Density-matrix bounds for PNO as O–N–P bends, (8e, 6o)

The model geometry is linear, with these bond lengths in Å: N–O 1.18; P–N 1.52. From there the angle O–N–P is set to θ = 90°, 105°, 120°, 135°, 150°, 165° and 180°. At each point H is the Coulomb Hamiltonian of 8 electrons in the 6 natural orbitals of a ¹A′ CASSCF/cc-pVDZ solution, with 11 inner orbitals (10 a′, 1 a″) kept full. This finite model is defined by its integrals in double precision, and its lower bounds say nothing about the continuum.

Orbitals at 165° (Cs labels; main atomic weights):
1 (a″): π(N–O); N 2p 53%, O 2p 39%
2 (a′): in-plane π(N–O); N 2p 52%, O 2p 39%
3 (a″): mixed π; P 3p 50%, O 2p 41%
4 (a′): mixed; P 3p 49%, O 2p 40%
5 (a′): in-plane π*(N–O, P–N); P 3p 43%, N 2p 37%
6 (a″): π*(N–O, P–N); P 3p 42%, N 2p 38%

E(θ) is H's lowest singlet eigenvalue, in millihartree (mEh) from −469.939 hartree. The correlation energy will mean its depth below the restricted Hartree–Fock solution of H that is reached from Φ, the closed-shell determinant of these orbitals with most weight in that state. How do the lower bounds hold up along this path, and do MP2 or coupled cluster fall below them?

Energy bounds are rounded outwards (lower ones down, upper ones up), and MP2, CCSD and CCSD(T) energies towards E. The bounds' gaps, and the percentages that follow, come from the printed numbers.

⟨H⟩ is linear in the one- and two-electron density matrices (the moments), so its minimum under conditions that every state obeys is a lower bound, here certified in interval arithmetic. The minimizing moments are called the optimum. With annihilators a, occupations n = a†a and their total N, ⟨B†B⟩ ≥ 0 for any linear combination B of monomials aa (D), a†a† (Q) or a†a (G). For aaa (T1) or a†aa (T2), the three-electron terms cancel in ⟨B†B + BB†⟩ ≥ 0. The moments are spin-invariant, and obey the sum rules ⟨X(N − 8)⟩ = ⟨XS_z⟩ = 0 for X = 1 or a†a.

Full CI gives the trial state Ψ (¹A′), which is numerically exact, so the gaps below are the lower bounds' own slack.
θ | natural occupations | weight of Φ | correlation energy | E ≤
90° | 1.99 1.98 1.89 1.87 0.14 0.13 | 0.87 | 103 | −5.309
105° | 1.99 1.97 1.86 1.65 0.37 0.16 | 0.76 | 117 | 2.310
120° | 1.97 1.96 1.86 1.71 0.32 0.18 | 0.77 | 124 | −29.385
135° | 1.97 1.97 1.88 1.84 0.19 0.15 | 0.84 | 128 | −77.370
150° | 1.97 1.97 1.89 1.88 0.15 0.14 | 0.87 | 124 | −106.575
165° | 1.97 1.97 1.90 1.90 0.13 0.13 | 0.88 | 121 | −121.809
180° | 1.97 1.97 1.90 1.90 0.13 0.13 | 0.88 | 120 | −126.499

Lower bounds, with each gap as a share of the correlation energy:
θ | DQ | DQG | DQG+T1 | DQG+T1+T2
90° | −260 (247%) | −12.46 (6.9%) | −10.50 (5.0%) | −6.038 (0.71%)
105° | −296 (255%) | −7.31 (8.2%) | −4.06 (5.4%) | 1.532 (0.66%)
120° | −301 (219%) | −39.11 (7.8%) | −37.16 (6.3%) | −30.971 (1.3%)
135° | −337 (203%) | −86.06 (6.8%) | −84.76 (5.8%) | −79.011 (1.3%)
150° | −357 (202%) | −114.48 (6.4%) | −113.42 (5.5%) | −108.070 (1.2%)
165° | −366 (202%) | −129.14 (6.1%) | −128.23 (5.3%) | −123.168 (1.1%)
180° | −369 (202%) | −133.60 (5.9%) | −132.74 (5.2%) | −127.803 (1.1%)
mean seconds | 0.02 | 0.04 | 0.08 | 0.4

Next is the DQG optimum, uncertified. An eigenvalue is the least value of a condition's mean square over B with coefficients of norm 1 (– if above −10⁻⁵).
θ | DQG gap | largest difference from Ψ's occupations | T1 eigenvalue | T2 eigenvalue | gap closed by T1
90° | 7.151 | 0.021 | −0.012 | −0.022 | 27%
105° | 9.62 | 0.026 | −0.025 | −0.043 | 34%
120° | 9.725 | 0.025 | −0.019 | −0.032 | 20%
135° | 8.69 | 0.025 | −0.012 | −0.018 | 15%
150° | 7.905 | 0.020 | −0.0089 | −0.013 | 13%
165° | 7.331 | 0.018 | −0.0073 | −0.011 | 12%
180° | 7.101 | 0.017 | −0.0067 | −0.010 | 12%

At 105°, Ψ has the leading weights |222200⟩ 0.756, |222020⟩ 0.127, |221111⟩ 0.042 (digits are occupations of that point's natural orbitals, in order). The DQG optimum violates T2, for example on orbitals 3 [mixed π], 4 [in-plane π*(N–O, P–N)], 5 [mixed] and 6 [π*(N–O, P–N)]. Take B₁ = a†₆↓a₅↑a₄↑ and B₂ = a†₄↓a₄↑a₃↑ (braces are anticommutators).
rounded mean of | Ψ | DQG
{B₁†, B₁} = n₄↑n₅↑(1−n₆↓) + (1−n₄↑)(1−n₅↑)n₆↓ = n₆↓ + n₄↑n₅↑ − n₄↑n₆↓ − n₅↑n₆↓ | 0.008 | 0.002
{B₂†, B₂} = n₃↑n₄↑(1−n₄↓) + (1−n₃↑)(1−n₄↑)n₄↓ | 0.008 | −0.003
{B₁†, B₂} = −[n₄↑ + (1−n₄↑)]a†₄↓a†₅↑a₆↓a₃↑ = −a†₄↓a†₅↑a₆↓a₃↑ | 0.004 | 0.012
The last column's −0.003 for B₂ is already impossible, and the cross term makes it worse. For B = B₁ − B₂, ⟨B†B + BB†⟩ = 0.002 − 0.003 − 2×0.012 = −0.025, against 0.008 in Ψ. Alone, this 2×2 block, the better of two tried, gives E ≥ −6.31, closing 10% of the gap.

At 120°, where the DQG gap is largest in mEh, Ψ has the leading weights |222200⟩ 0.771, |222020⟩ 0.100, |221111⟩ 0.045. The DQG optimum violates T2, for example on orbitals 3 [mixed π], 4 [mixed], 5 [in-plane π*(N–O, P–N)] and 6 [π*(N–O, P–N)]. Take B₁ = a†₅↓a₆↑a₄↑ and B₂ = a†₄↓a₄↑a₃↑.
rounded mean of | Ψ | DQG
{B₁†, B₁} = n₄↑(1−n₅↓)n₆↑ + (1−n₄↑)n₅↓(1−n₆↑) = n₅↓ − n₄↑n₅↓ + n₄↑n₆↑ − n₅↓n₆↑ | 0.1415 | 0.1589
{B₂†, B₂} = n₃↑n₄↑(1−n₄↓) + (1−n₃↑)(1−n₄↑)n₄↓ | 0.0135 | 0.0089
{B₁†, B₂} = −[n₄↑ + (1−n₄↑)]a†₄↓a†₆↑a₅↓a₃↑ = −a†₄↓a†₆↑a₅↓a₃↑ | −0.0302 | −0.0450
In the last column the cross term's size exceeds the Cauchy–Schwarz limit √(0.1589×0.0089) = 0.0376. For B = B₁ + 3B₂, ⟨B†B + BB†⟩ = 0.1589 + 9×0.0089 − 6×0.0450 = −0.0310, against 0.0818 in Ψ. Alone, this 2×2 block gives E ≥ −39.04, closing 0.7% of the gap.

That optimum also violates T1, for example on orbitals 3 [mixed π], 4 [mixed], 5 [in-plane π*(N–O, P–N)] and 6 [π*(N–O, P–N)]. Take B₁ = a₅↓a₅↑a₃↑, B₂ = a₆↑a₅↑a₄↓ and B₃ = a₆↓a₆↑a₃↑.
rounded mean of | Ψ | DQG
{B₁†, B₁} = n₃↑n₅↑n₅↓ + (1−n₃↑)(1−n₅↑)(1−n₅↓) = 1 − n₃↑ − n₅↑ − n₅↓ + n₃↑n₅↑ + n₃↑n₅↓ + n₅↑n₅↓ | 0.1399 | 0.1597
{B₂†, B₂} = n₄↓n₅↑n₆↑ + (1−n₄↓)(1−n₅↑)(1−n₆↑) | 0.0166 | 0.0135
{B₃†, B₃} = n₃↑n₆↑n₆↓ + (1−n₃↑)(1−n₆↑)(1−n₆↓) | 0.0108 | 0.0101
{B₁†, B₂} = [n₅↑ + (1−n₅↑)]a†₃↑a†₅↓a₆↑a₄↓ = a†₃↑a†₅↓a₆↑a₄↓ | 0.0302 | 0.0450
{B₁†, B₃} = [n₃↑ + (1−n₃↑)]a†₅↑a†₅↓a₆↓a₆↑ = a†₅↑a†₅↓a₆↓a₆↑ | 0.0123 | 0.0073
{B₂†, B₃} = −[n₆↑ + (1−n₆↑)]a†₄↓a†₅↑a₆↓a₃↑ = −a†₄↓a†₅↑a₆↓a₃↑ | 0.0028 | 0.0093
For B = B₁ − 3B₂ + 2B₃, the last column gives ⟨B†B + BB†⟩ = 0.1597 + 9×0.0135 + 4×0.0101 − 6×0.0450 + 4×0.0073 − 12×0.0093 = −0.0308, against 0.1669 in Ψ. Alone, this 3×3 block gives E ≥ −39.07, closing 0.4% of the gap.

At 165°, Ψ has the leading weights |222200⟩ 0.875, |221111⟩ 0.038, |222020⟩ 0.025. The DQG optimum violates T2, for example on orbitals 1 [π(N–O)], 2 [in-plane π(N–O)], 3 [mixed π], 4 [mixed], 5 [in-plane π*(N–O, P–N)] and 6 [π*(N–O, P–N)]. Take B₁ = a†₃↓a₆↑a₄↑, B₂ = a†₁↓a₆↑a₂↑ and B₃ = a†₆↓a₆↑a₅↑.
rounded mean of | Ψ | DQG
{B₁†, B₁} = (1−n₃↓)n₄↑n₆↑ + n₃↓(1−n₄↑)(1−n₆↑) = n₃↓ − n₃↓n₄↑ − n₃↓n₆↑ + n₄↑n₆↑ | 0.0519 | 0.0626
{B₂†, B₂} = (1−n₁↓)n₂↑n₆↑ + n₁↓(1−n₂↑)(1−n₆↑) | 0.0142 | 0.0199
{B₃†, B₃} = n₅↑n₆↑(1−n₆↓) + (1−n₅↑)(1−n₆↑)n₆↓ | 0.0202 | 0.0154
{B₁†, B₂} = [n₆↑ + (1−n₆↑)]a†₁↓a†₄↑a₃↓a₂↑ = a†₁↓a†₄↑a₃↓a₂↑ | −0.0015 | −0.0007
{B₁†, B₃} = [n₆↑ + (1−n₆↑)]a†₄↑a†₆↓a₅↑a₃↓ = a†₄↑a†₆↓a₅↑a₃↓ | 0.0261 | 0.0316
{B₂†, B₃} = [n₆↑ + (1−n₆↑)]a†₂↑a†₆↓a₅↑a₁↓ = a†₂↑a†₆↓a₅↑a₁↓ | 0.0083 | 0.0090
For B = B₁ + B₂ − 2B₃, the last column gives ⟨B†B + BB†⟩ = 0.0626 + 0.0199 + 4×0.0154 − 2×0.0007 − 4×0.0316 − 4×0.0090 = −0.0197, against 0.0063 in Ψ. Alone, this 3×3 block gives E ≥ −128.90, closing 3.3% of the gap.

That optimum also violates T1, for example on orbitals 2 [in-plane π(N–O)], 3 [mixed π], 4 [mixed], 5 [in-plane π*(N–O, P–N)] and 6 [π*(N–O, P–N)]. Take B₁ = a₄↑a₂↓a₂↑, B₂ = a₆↓a₆↑a₄↑, B₃ = a₆↑a₅↑a₃↓ and B₄ = a₅↓a₅↑a₄↑, with {B₁†, B₃} = 0.
rounded mean of | Ψ | DQG
{B₁†, B₁} = n₂↑n₂↓n₄↑ + (1−n₂↑)(1−n₂↓)(1−n₄↑) = 1 − n₂↑ − n₂↓ − n₄↑ + n₂↑n₂↓ + n₂↑n₄↑ + n₂↓n₄↑ | 0.9256 | 0.9208
{B₂†, B₂} = n₄↑n₆↑n₆↓ + (1−n₄↑)(1−n₆↑)(1−n₆↓) | 0.0584 | 0.0702
{B₃†, B₃} = n₃↓n₅↑n₆↑ + (1−n₃↓)(1−n₅↑)(1−n₆↑) | 0.0191 | 0.0192
{B₄†, B₄} = n₄↑n₅↑n₅↓ + (1−n₄↑)(1−n₅↑)(1−n₅↓) | 0.0090 | 0.0106
{B₁†, B₂} = [n₄↑ + (1−n₄↑)]a†₂↑a†₂↓a₆↓a₆↑ = a†₂↑a†₂↓a₆↓a₆↑ | −0.0084 | −0.0165
{B₁†, B₄} = [n₄↑ + (1−n₄↑)]a†₂↑a†₂↓a₅↓a₅↑ = a†₂↑a†₂↓a₅↓a₅↑ | −0.0722 | −0.0899
{B₂†, B₃} = −[n₆↑ + (1−n₆↑)]a†₄↑a†₆↓a₅↑a₃↓ = −a†₄↑a†₆↓a₅↑a₃↓ | −0.0261 | −0.0316
{B₂†, B₄} = [n₄↑ + (1−n₄↑)]a†₆↑a†₆↓a₅↓a₅↑ = a†₆↑a†₆↓a₅↓a₅↑ | 0.0068 | 0.0033
{B₃†, B₄} = [n₅↑ + (1−n₅↑)]a†₃↓a†₆↑a₅↓a₄↑ = a†₃↓a†₆↑a₅↓a₄↑ | −0.0027 | −0.0048
For B = B₁ + 2B₂ + 5B₃ + 8B₄, the last column gives ⟨B†B + BB†⟩ = 0.9208 + 4×0.0702 + 25×0.0192 + 64×0.0106 − 4×0.0165 − 16×0.0899 − 20×0.0316 + 32×0.0033 − 80×0.0048 = −0.0548, against 0.5035 in Ψ. Alone, this 4×4 block gains next to nothing.

MP2, CCSD (iterated from the CISD amplitudes) and CCSD(T) are floating-point values for the same H, on the restricted Hartree–Fock solution that Φ relaxes to. A value below a lower bound is marked with the first rung that shows it. Unmarked values lie above E.
θ | HOMO–LUMO gap (hartree) | MP2 | CCSD | CCSD(T)
90° | 0.44 | 20.5 | 4.1 | −3.1
105° | 0.33 | 68.9 | 24.2 | −1.4 < DQG+T1+T2
120° | 0.34 | 38.8 | −10.4 | −27.42
135° | 0.39 | −48.8 | −61.7 | −74.3
150° | 0.44 | −90.9 | −92.2 | −104.2
165° | 0.47 | −108.6 | −108.1 | −119.7
180° | 0.48 | −113.8 | −113.0 | −124.50
CCSD(T) is below this H's exact energy at 105°, by at least 1.532 − (−1.4) = 2.932 mEh (2.5% of the correlation energy).

One point's lower bound and another's upper bound enclose E(105°) − E(180°), which the trial energies put at 128.809.
conditions | at least | at most | width over that
DQG | −7.31 − (−126.499) = 119.189 | 2.310 − (−133.60) = 135.91 | 13%
DQG+T1 | −4.06 − (−126.499) = 122.439 | 2.310 − (−132.74) = 135.05 | 9.8%
DQG+T1+T2 | 1.532 − (−126.499) = 128.031 | 2.310 − (−127.803) = 130.113 | 1.6%
DQG+T1+T2 proves that 180° is the lowest of these points in this orbital space, whereas DQG+T1 cannot rule out 165°.